The order of the low levels of HeH₄⁴⁺ (centred tetrahedron, R = 3 bohr)

Two electrons move in the continuum around fixed nuclei: He, H(2), H(3) and H(4) form a regular tetrahedron, at a distance R from H(1) at its centre, where R = 3. In atomic units Ĥ = h₁ + h₂ + 1/r₁₂, with h = −∇²/2 − 1/r_H(1) − 2/r_He − 1/r_H(2) − 1/r_H(3) − 1/r_H(4). Energies omit the nuclear repulsion, 3·1/3 + 2/3 + 3·1/4.899 + 3·2/4.899 ≈ 3.504. The point group is C3v, with H(1) at (0, 0, 0.50), He at (0, 0, −2.50) and H(2) at (2.83, 0, 1.50) and the others placed by symmetry. Levels are numbered 1¹A₁, 2¹A₁, … in each sector. How much of their order can be proved?

Bounds are rounded outwards (lower ones down, upper ones up). Gaps come from the printed numbers.

The states of h below −0.815 are counted by the eigenvalues above 1 of its Birman–Schwinger kernel. Expanding that in 1925 Sturmians, with a bound on the rest, shows that eigenvalue number 25 is at most 0.986, so there are only 24: 9×a₁ + 7×e + a₂. Gaussian orbitals |i⟩ approximate those, and 2×e + 2×a₁ more allow for correlation. Bounds on their residuals prove h ≥ Σ eᵢ|i⟩⟨i| − 0.815(1 − P), where P projects on all 30. These are the main ones used below, with their radius about the centre of charge, their mean inverse distance from each kind of centre (which shows where they sit) and their e:

orbital | √⟨r²⟩ | ⟨1/r_H(1)⟩ | ⟨1/r_He⟩ | ⟨1/r_H(2)⟩ | e
1a₁ | 2.58 | 0.34 | 1.98 | 0.21 | −2.9573
2a₁ | 1.66 | 1.05 | 0.37 | 0.34 | −2.1486
1e | 3.00 | 0.41 | 0.25 | 0.45 | −1.6896
3a₁ | 3.06 | 0.47 | 0.30 | 0.44 | −1.6077
4a₁ | 2.7 | 0.57 | 0.43 | 0.31 | −1.4433
2e | 3.1 | 0.35 | 0.47 | 0.29 | −1.4237
3e | 3.3 | 0.37 | 0.30 | 0.30 | −1.2165

Without repulsion a configuration has its bare energy, the sum of its e. A state with an electron outside P is only known to lie above −2.9573 − 0.815 = −3.7723, a ceiling on every bound from these orbitals. Bazley's projection restores part of the repulsion: by Cauchy–Schwarz, 1/r₁₂ is at least the operator that is (Q r₁₂ Q)⁻¹ on a set Q of configurations and 0 elsewhere, so that replacement lowers every level. Here Q holds all 900 products, and the true Ĥ in the same space gives upper bounds (23 s). Each gap is relative to the level's distance below the one-electron ion at −2.954.

level | leading configuration (uncertified) | its bare energy | lower | upper | gap
1¹A₁ | (1a₁)² 55% | −2.9573 − 2.9573 = −5.9146 | −4.969 | −4.870 | 5.2%
1³A₁ | 1a₁ 2a₁ 97% | −2.9573 − 2.1486 = −5.1059 | −4.785 | −4.775 | 0.55%
2¹A₁ | 1a₁ 2a₁ 52% | −2.9573 − 2.1486 = −5.1059 | −4.742 | −4.680 | 3.6%
1³E | 1a₁ 1e 96% | −2.9573 − 1.6896 = −4.6469 | −4.411 | −4.404 | 0.48%
1¹E | 1a₁ 1e 96% | −2.9573 − 1.6896 = −4.6469 | −4.410 | −4.404 | 0.41%
2³A₁ | 1a₁ 3a₁ 91% | −2.9573 − 1.6077 = −4.5650 | −4.314 | −4.303 | 0.82%
3¹A₁ | 1a₁ 3a₁ 82% | −2.9573 − 1.6077 = −4.5650 | −4.305 | −4.289 | 1.2%
3³A₁ | 1a₁ 4a₁ 82% | −2.9573 − 1.4433 = −4.4006 | −4.078 | −4.066 | 1.1%
4¹A₁ | 1a₁ 4a₁ 63% | −2.9573 − 1.4433 = −4.4006 | −4.051 | −4.027 | 2.2%
2³E | 1a₁ 2e 72% | −2.9573 − 1.4237 = −4.3810 | −4.024 | −4.010 | 1.3%
2¹E | 1a₁ 2e 61% | −2.9573 − 1.4237 = −4.3810 | −4.013 | −3.998 | 1.4%
3³E | 1a₁ 3e 67% | −2.9573 − 1.2165 = −4.1738 | −3.904 | −3.887 | 1.8%
3¹E | 1a₁ 3e 54% | −2.9573 − 1.2165 = −4.1738 | −3.894 | −3.874 | 2.2%

The same calculation puts every other level at −3.851 or above, so exactly 4·1 + 3·2 + 3·3 + 3·6 = 37 states lie lower, counting each level's spin and spatial degeneracy. The proved order is 1¹A₁ < 1³A₁ < 2¹A₁ < {1³E, 1¹E} < {2³A₁, 3¹A₁} < 3³A₁ < 4¹A₁ < {2³E, 2¹E} < {3³E, 3¹E}, with overlapping enclosures in braces.

Separate Temple–Lehmann bounds with correlated Gaussians narrow 1¹A₁ to [−4.88611, −4.88493], 1³A₁ to [−4.775923, −4.775731] and 1³E to [−4.405437, −4.405047].

Where one configuration makes up at least half of both a triplet and a singlet of the same symmetry, the best of these enclosures test Hund's rule. The means are those of the pure configuration in each spin:

configuration | levels | ⟨r₁₂⟩ | ⟨1/r₁₂⟩ | singlet − triplet | lower level
1a₁ 2a₁ | 1³A₁, 2¹A₁ | 3.25, 3.19 | 0.341, 0.378 | [0.033731, 0.095923] | triplet
1a₁ 1e | 1³E, 1¹E | 4.34, 4.33 | 0.254, 0.259 | [−0.004953, 0.001437] | undecided
1a₁ 3a₁ | 2³A₁, 3¹A₁ | 4.38, 4.34 | 0.278, 0.309 | [−0.002, 0.025] | undecided
1a₁ 4a₁ | 3³A₁, 4¹A₁ | 3.40, 3.34 | 0.359, 0.420 | [0.015, 0.051] | triplet
1a₁ 2e | 2³E, 2¹E | 3.03, 2.91 | 0.424, 0.486 | [−0.003, 0.026] | undecided
1a₁ 3e | 3³E, 3¹E | 4.14, 4.12 | 0.286, 0.303 | [−0.007, 0.030] | undecided